13 spin-polarized electrons on Haldane's sphere at 2l = 23 with softened Coulomb repulsion in graphene's n = 1 level

N = 13 spin-polarized electrons share the 24 orbitals of one Landau level on a sphere, a finite shell with l = 23/2. That is one flux quantum below the value 2l = 2 N − 2 of the composite-fermion liquid ν = 1/2 state. With n_m the number of pairs of angular momentum 2l − m (m odd), and Haldane's pseudopotentials V_m as coefficients,
H = 0.4081 n₁ + 0.3005 n₃ + 0.2461 n₅ + 0.2155 n₇ + 0.196 n₉ + 0.1827 n₁₁ + 0.1732 n₁₃ + 0.1664 n₁₅ + 0.1616 n₁₇ + 0.1583 n₁₉ + 0.1563 n₂₁ + 0.1555 n₂₃.
These are the rounded values for 1/√(r² + 1) (in units of e²/εℓ) in graphene's n = 1 level (equal parts of n = 0 and n = 1), with r the chord in magnetic lengths ℓ and radius √11. There is no neutralizing background. Bound the ground-state energy E.

Bounds are rounded outwards (lower ones down, upper ones up), and the certificate's constant down. Gaps come from the printed numbers, and the shares of the excess are rounded to sum to 100%.

The 12 numbers n_m ≥ 0 sum to 78. Spread evenly over the pair states they give 19.241, the mean energy of all 2,496,144 states. The occupations 001111111000000011111100 of the L_z orbitals give E ≤ 18.684. An unrestricted determinant (0.4 s) gives E ≤ 18.621. The best vector in 56,556 occupation states (6 s) gives E ≤ 18.468. Gaps to the best upper bound are given as shares of the 0.773 gained below that mean.

Minimizing ⟨H⟩ over mean n_m, under conditions that every state obeys, bounds E from below. The rank-k density multipole has the square G_k = 13 + 2 Σ R_k(m) n_m ≥ 0, where the 6j symbol in R_k(m) = 24(−1)^m{23/2 23/2 23−m; 23/2 23/2 k} makes it a polynomial in x = (23 − m)(24 − m)/287.5 − 1: R₁ = x, R₂ = (1725 x² + 6 x − 575)/1144. The eleven holes form h_m = n_m − (1/12) w_m ≥ 0 pairs in a channel of w_m states, so n₁ ≥ 15/4, n₃ ≥ 41/12, n₅ ≥ 37/12 and so on.
With G₁ alone, the minimum 16.601 has n₇ ≈ 67.36 and n₉ ≈ 10.64, where R₁ ≈ −0.054, −0.270 and G₁ = 0. Dually, with rounded multipliers, every V_m ≥ 0.2203 + 0.0904 R₁, and Σ R_k n_m ≥ −6.5, so E ≥ 78·0.2203 − 6.5·0.0904 ≥ 16.595.
With G₁ and G₂ alone, the minimum 17.715 has n₃ ≈ 4.18, n₅ ≈ 54.97 and n₂₃ ≈ 18.85, where R₂ ≈ −0.180, −0.447, 1.000 and G₁ = G₂ = 0. Dually, again with rounded multipliers, every V_m ≥ 0.2438 + 0.1449 R₁ + 0.0565 R₂, so E ≥ 78·0.2438 − 6.5·0.2014 ≥ 17.707.
With G₁, …, G₃ alone, the minimum 18.227 has n₃ ≈ 30.88, n₅ ≈ 11.38, n₁₃ ≈ 29.55 and n₁₅ ≈ 6.20, where R₃ ≈ −0.453, −0.279, 0.345, 0.079 and G₁ = G₂ = G₃ = 0.
With G₁, …, G₄ alone, the minimum 18.318 has n₁ ≈ 1.36, n₃ ≈ 32.77, n₉ ≈ 7.49, n₁₁ ≈ 29.03 and n₂₃ ≈ 7.35, where R₄ ≈ −0.320, −0.256, 0.141, −0.210, 1.000 and G₁ = G₂ = G₃ = G₄ = 0.
Each row gives the bound, and the multipole that its minimum violates most, both from unrounded n_m.
conditions | E ≥ | gap | worst multipole | time
G_k, k ≤ 1 | 16.601 | 242% | G₂ = −63 | <1 ms
G_k, k ≤ 2 | 17.715 | 97% | G₁₃ = −60 | <1 ms
G_k, k ≤ 3 | 18.227 | 31% | G₄ = −27 | <1 ms
G_k, k ≤ 4 | 18.318 | 19% | G₁₁ = −35 | 1 ms
G_k, k ≤ 5 | 18.328 | 18% | G₉ = −13 | 2 ms
G_k, k ≤ 6 | 18.328 | 18% | G₉ = −13 | 2 ms
G_k, k ≤ 8 | 18.328 | 18% | G₉ = −13 | 3 ms
G_k, k ≤ 10 | 18.328 | 18% | G₁₁ = −8.0 | 3 ms
G_k, k ≤ 12 | 18.334 | 17% | G₁₃ = −5.9 | 4 ms
G_k, k ≤ 16 | 18.337 | 17% | G₂₀ = −3.0 | 6 ms
G_k, k ≤ 20 | 18.338 | 17% | all ≥ 0 | 8 ms
all G_k, holes | 18.341 | 16% | all ≥ 0 | 10 ms
Onsager's choice, subtracting the potential's own multipole expansion, gives 18.321 (gap 19%).

A rounded certificate for the full linear program subtracts
0.0777 G₁ + 0.0379 G₂ + 0.014 G₃ + 0.0031 G₄ + 0.0002 G₁₁ + 0.0001 G₁₃ + 0.0003 G₂₀ + 0.0075 h₁ + 0.0003 h₇ + 0.0002 h₁₇ + 0.0001 h₁₉
from H, leaving the constant −1.70366 and pair energies ≥ 0.25690. So E ≥ 78·0.25690 − 1.70366 ≥ 18.334. The best trial state's excess of 0.134 over that sits, by unrounded values, in G₃ (30%), G₂ (22%), h₁ (18%), G₄ (15%) and G₁ (6%), with the other 9% in smaller terms. The unrounded certificate, which isn't printed, proves the stronger 18.341.

For cubic O, O†O + OO† has no three-body part, so it constrains the n_m too. Its positivity for O = a†a†a† (T1: 30 blocks up to 4×4, 70 ms) gives 18.390 (gap 10%). Adding O = a†a†a (T2: 34 blocks up to 12×12, 0.2 s) gives 18.429 (gap 5.0%). In all, 18.429 ≤ E ≤ 18.468, with the lower bound from the run with T2, whose own certificate isn't printed.

The mean n_m for m ≤ 19 at each optimum, and the structure factor from all the unrounded n_m (uncertified):
m | x | spread evenly | linear program | + T1, T2 | best trial
1 | 0.76 | 12.72 | 3.75 | 6.23 | 6.88
3 | 0.46 | 11.59 | 23.01 | 17.40 | 16.34
5 | 0.19 | 10.46 | 10.43 | 10.95 | 10.81
7 | −0.05 | 9.33 | 2.75 | 7.82 | 8.42
9 | −0.27 | 8.20 | 6.64 | 7.97 | 8.28
11 | −0.46 | 7.07 | 11.50 | 7.82 | 7.76
13 | −0.62 | 5.93 | 11.59 | 6.75 | 6.49
15 | −0.75 | 4.80 | 1.84 | 5.18 | 5.02
17 | −0.85 | 3.67 | 1.08 | 3.71 | 3.70
19 | −0.93 | 2.54 | 0.75 | 2.49 | 2.56
G_k/13 for k = 1, …, 12, linear program: 0, 0, 0, 0, 0.91, 3.00, 0.49, 0.88, 0.38, 0.05, 0, 0.11.
+ T1, T2: 0.00, 0.04, 0.15, 0.39, 1.13, 1.35, 0.98, 0.66, 0.44, 0.31, 0.25, 0.25.
Best trial: 0.01, 0.06, 0.22, 0.48, 1.01, 1.22, 0.93, 0.65, 0.45, 0.34, 0.29, 0.30.

Adding ⟨H⟩ ≤ 18.468 and extremizing each quantity proves that every ground state has 6.04 ≤ ⟨n₁⟩ ≤ 8.14, 12.03 ≤ ⟨n₃⟩ ≤ 18.96, 6.26 ≤ ⟨G₆⟩ ≤ 27.34 and G₁ ≤ 0.552. As L(L + 1) = 143.75 G₁, its angular momentum is L ≤ 15/2, out of a possible 143/2.